A one-dimensional cluster A₆B with contact forces

The real line holds six bosons A of mass 9 and one particle B of mass 2. H = Σpᵢ²/2mᵢ + Σgᵢⱼδ(xᵢ − xⱼ) over 21 pairs (ħ = 1), where g(AA) = −1 and g(AB) = −1. Is A₆B stable, and where is the bottom E of its spectrum?

Decimal bounds, including those on the margin of stability, are rounded outwards (lower ones down, upper ones up). Percentages come from the printed bounds.

A pair of reduced mass μ has the cusp exp(−κ|x|), with κ = −μg: κ(AA) = 1 × 9/2 = 9/2 and κ(AB) = 1 × 18/11 = 18/11. So A₂ is bound at −½ × 9/2 × 1 = −9/4 and AB is bound at −½ × 18/11 × 1 = −9/11.

Hall–Post: the internal kinetic energy is the sum of the pairs' relative ones with weights (mᵢ + mⱼ)/56, and each weight divides that pair's energy. That gives E ≥ −15 × (9/4)/(9/28) − 6 × (9/11)/(11/56) = −15729/121 ≥ −129.9918.

Barta: E is at least the least Hψ/ψ of any positive ψ. The product ψ of the 21 cusps cancels every δ, and decays in each gap at the rate a = Σκ of the pairs spanning it. With vᵢ = −∂ᵢ ln ψ/mᵢ, the four orderings up to reflection have
ordering | a | v | Hψ/ψ = −Σ½mv² | probability
AAAAAAB | 531/22, 432/11, 999/22, 468/11, 675/22, 108/11 | −59/22, −37/22, −15/22, 7/22, 29/22, 51/22, 54/11 | −31329/968 − 12321/968 − 2025/968 − 441/968 − 7569/968 − 23409/968 − 2916/121 = −50211/484 | 0.5338
AAAAABA | 531/22, 432/11, 999/22, 468/11, 675/22, 531/22 | −59/22, −37/22, −15/22, 7/22, 29/22, 36/11, 59/22 | −31329/968 − 12321/968 − 2025/968 − 441/968 − 7569/968 − 1296/121 − 31329/968 = −47691/484 | 0.2171
AAAABAA | 531/22, 432/11, 999/22, 468/11, 432/11, 531/22 | −59/22, −37/22, −15/22, 7/22, 18/11, 37/22, 59/22 | −31329/968 − 12321/968 − 2025/968 − 441/968 − 324/121 − 12321/968 − 31329/968 = −46179/484 | 0.1696
AAABAAA | 531/22, 432/11, 999/22, 999/22, 432/11, 531/22 | −59/22, −37/22, −15/22, 0, 15/22, 37/22, 59/22 | −31329/968 − 12321/968 − 2025/968 − 2025/968 − 12321/968 − 31329/968 = −45675/484 | 0.0795
The least value, in AAAAAAB, proves E ≥ −50211/484 ≥ −103.7418. The probabilities go as 1/Πa, halved for AAABAAA with no separate mirror image, and averaging with their unrounded values gives E ≤ −83979/836 ≤ −100.4533.

The v need not be a gradient. Squaring ∂ᵢ + mᵢvᵢ proves E ≥ −max Σ½mv² whenever the separation speeds of two neighbours, before and after their exchange, add up to at least −2g: 2 for AA and 2 for AB. The optimum rounds to this, with v reversed and negated in mirror images.
ordering | v | Σ½mv²
AAAAAAB | −2.67, −1.67, −0.67, 0.33, 1.33, 2.33, 4.59 | 100.5984
AAAAABA | −2.69, −1.69, −0.69, 0.31, 1.31, 3.06, 2.8 | 100.35585
AAAABAA | −2.72, −1.72, −0.72, 0.28, 1.53, 1.78, 2.78 | 100.6677
AAABAAA | −2.75, −1.75, −0.75, 0, 0.75, 1.75, 2.75 | 100.6875
In AAAAAAB, for instance, AA has 2 × 1 = 2 and AB has 2.26 − 0.26 = 2 with AAAAABA. Hence E ≥ −100.6875.

For an upper bound, let the rate in a gap depend freely on the two groups that it separates: a = 24.4 for A–A₅B, 9.2 for B–A₆, 39.6 for A₂–A₄B, 30.5 for AB–A₅, 45.6 for A₃–A₃B and 42.6 for A₂B–A₄.
ordering | probability | v | Σ½mv² | contacts Σga
AAAAAAB | 0.5546 | −122/45, −76/45, −2/3, 1/3, 121/90, 71/30, 4.6 | 102.9 | −24.4 − 39.6 − 45.6 − 42.6 − 30.5 − 9.2 = −191.9
AAAAABA | 0.2091 | −122/45, −76/45, −2/3, 1/3, 121/90, 3.05, 122/45 | 98.92 | −24.4 − 39.6 − 45.6 − 42.6 − 30.5 − 24.4 = −207.1
AAAABAA | 0.1611 | −122/45, −76/45, −2/3, 1/3, 1.5, 76/45, 122/45 | 96.57 | −24.4 − 39.6 − 45.6 − 42.6 − 39.6 − 24.4 = −216.2
AAABAAA | 0.0752 | −122/45, −76/45, −2/3, 0, 2/3, 76/45, 122/45 | 95.82 | −24.4 − 39.6 − 45.6 − 45.6 − 39.6 − 24.4 = −219.2
The unrounded entries give E ≤ −100.5236, and sums of 3, 8 and 24 such functions, which lack in–out correlation between identical particles, give −100.5269, −100.5284 and −100.5296 (0.82 s).

Against E ≤ −100.5296, relative gaps are 29% for Hall–Post, 3.2% for Barta and 0.036% for the unrounded v, whose bound is −100.5658 (20 ms). Uncertified, the optimum's multipliers (and the trial state) give probability 0.564 (0.555) to AAAAAAB, 0.205 (0.209) to AAAAABA and 0.157 (0.161) to AAAABAA, the trial state's three likeliest orderings, while ⟨δ⟩ is 10.94 (10.95) for AA and 6.17 (6.13) for AB.

The same bound on the fragments gives thresholds of −315/4 for B + A₆, at least −60.3659 for A + A₅B, −504/11 for AB + A₅, at least −34.7911 for A₂ + A₄B, at least −27.5170 for A₂B + A₄ and at least −23.8414 for A₃ + A₃B. So A₆B is stable, by at least 21.7796 and at most 21.8158, against B + A₆.